Barta bounds for the 4dσ level of BHe⁶⁺ at R = 2.5

An electron in ℝ³ has H = −½Δ − 5/r_A − 2/r_B in atomic units, with A and B fixed 2.5 apart. With ξ = (r_A+r_B)/2.5 and η = (r_B−r_A)/2.5, 4dσ is f(ξ)g(η), where f has one node and g has 2 nodes. We enclose its energy E without any integral.

Bounds are rounded outwards (lower ones down, upper ones up). Gaps come from the printed bounds.

For E = −(8/25)p², 2r_Ar_B(H−E) acts on fg as the sum of
X = −(ξ²−1)∂² − 2ξ∂ + p²(ξ²−1) − 17.5ξ and Y = −(1−η²)∂² + 2η∂ + p²(1−η²) − 7.5η.
X's second eigenvalue α and Y's third β grow with p and cancel at 4dσ, so α + β ≥ 0 at some p proves E ≥ −(8/25)p². Barta's inequality, applied between the nodes, keeps them within the ranges of Xf/f and Yg/g for trial functions with the right numbers of nodes. These ratios have poles unless Xf and Yg vanish at the nodes.

From below, take p = 2.3285, t = (ξ−1)/(ξ+1) in [0,1), and f = (ξ+1)^(2.7578) e^(−2.3285ξ)h(t). Then Xf/f has the term (4.657×3.7578 − 17.5)ξ ≥ 0.0000746, and the rest is −15.6009 − 7.6055t − [t(1−t)²h″ + (1 − 5.7984t − 4.5156t²)h′]/h. Put h = (t−0.16323)exp(∫v dt) with v ≈ 0.2922, which makes Xf vanish at 0.16323. That makes the rest
−9.7667 − 0.4077t + 0.9057t² − 0.0854t³,
whose turning and end values are −9.7667 at t = 0, −9.8136 at 0.23 and −9.3541 at 1. Adding the ξ term's 0.0000746, α ≥ −9.814.
Put g = (η+0.0115)(η−0.8347)exp(∫v dη) with v = ℓ + (η+0.0115)(η−0.8347)(−0.1749), where ℓ ≈ 1.1757 + 0.4730η has the least degree that makes Yg vanish at −0.0115 and 0.8347. Then Yg/g = 5.4219 − 7.5η − 5.4219η² − (1−η²)(2.0032 + 1.1031η − 0.0312η² − 0.2158η³ + 0.0306η⁴) + 2η(1.1774 + 0.6170η − 0.1749η²) − (−6.4149 − 6.1812η − 2.1801η² + 0.6996η³), the last bracket coming from differentiating the factor (η+0.0115)(η−0.8347). That is
9.8336 − 0.0672η + 0.0265η² + 0.2695η³ − 0.0617η⁴ − 0.2158η⁵ + 0.0306η⁶,
whose turning and end values are 9.8424 at η = −1, 9.8192 at −0.83, 9.8491 at −0.33, 9.8220 at 0.28, 9.8469 at 0.78 and 9.8154 at 1. So β ≥ 9.815, α + β ≥ 0.001, and E ≥ −(8/25)(2.3285)² ≥ −1.7351. Here and below, coefficients are shown rounded, but each step and value uses the exact ones.

From above, take p = 2.316, and f = (ξ+1)^(2.778) e^(−2.316ξ)h(t). Then Xf/f has the term (4.632×3.778 − 17.5)ξ ≤ −0.000304, and the rest is −15.6457 − 7.7173t − [t(1−t)²h″ + (1 − 5.708t − 4.556t²)h′]/h. Put h = (t−0.1643)exp(∫v dt) with v ≈ 0.2650, which makes Xf vanish at 0.1643. That makes the rest
−9.8243 − 0.7461t + 0.8177t² − 0.0702t³,
whose turning and end values are −9.8243 at t = 0, −10.0018 at 0.49 and −9.8229 at 1. Adding the ξ term's −0.000304, α ≤ −9.823.
Put g = (η+0.0116)(η−0.8346)exp(∫v dη) with v = ℓ + (η+0.0116)(η−0.8346)(−0.1698), where ℓ ≈ 1.1756 + 0.4710η has the least degree that makes Yg vanish at −0.0116 and 0.8346. Then Yg/g = 5.3639 − 7.5η − 5.3639η² − (1−η²)(1.9966 + 1.0983η − 0.0268η² − 0.2074η³ + 0.0288η⁴) + 2η(1.1773 + 0.6107η − 0.1698η²) − (−6.4279 − 6.1569η − 2.1633η² + 0.6792η³)
= 9.7952 − 0.0869η + 0.0444η² + 0.2869η³ − 0.0557η⁴ − 0.2074η⁵ + 0.0288η⁶,
whose turning and end values are 9.8201 at η = −1, 9.7985 at −0.83, 9.8195 at −0.40, 9.7799 at 0.29, 9.8194 at 0.86 and 9.8053 at 1. So β ≤ 9.821, α + β ≤ −0.002, and E ≤ −(8/25)(2.316)² ≤ −1.716.

At p = 2.3285, α's floor −9.814 becomes −12.44 with the node 0.16323 at 0.15323 and −10.42 with the node 0.16323 at 0.17323. At p = 2.3285, β's floor 9.815 becomes 9.06 with the node −0.0115 at −0.0615, 9.11 with the node −0.0115 at 0.0385, 5.01 with the node 0.8347 at 0.7847, 4.52 with the node 0.8347 at 0.8847 and 9.20 without the coefficient −0.1749. Without (ξ+1)^(2.7578), Xf/f would fall like −12.843ξ and give no bound.

Tuning p, the nodes and the polynomials in the two exponents, of the listed degrees in t and η, gives these bounds on E. It starts from a fit to the finite-difference results below. The slack is how far the floors lie under α and β at the true p.
degrees | lower | upper | gap/(−E) | slack under α, β | time
1, 2 | −1.772 | −1.690 | 4.7% | 0.03, 0.3 | 90 ms
1, 3 | −1.735 | −1.716 | 1.1% | 0.03, 0.01 | 60 ms
2, 4 | −1.7318 | −1.7285 | 0.19% | 0.005, 0.01 | 60 ms
2, 5 | −1.7309 | −1.7298 | 0.064% | 0.005, 0.002 | 70 ms
3, 6 | −1.730143 | −1.730074 | 0.0040% | 4×10⁻⁵, 0.0002 | 80 ms
4, 8 | −1.7301120 | −1.7301091 | 0.00017% | 5×10⁻⁶, 7×10⁻⁶ | 0.1 s

Finite differences, uncertified, give E ≈ −1.73011 and α = −β ≈ −9.823, with f vanishing at t ≈ 0.164 and g vanishing at η ≈ −0.011 and 0.835.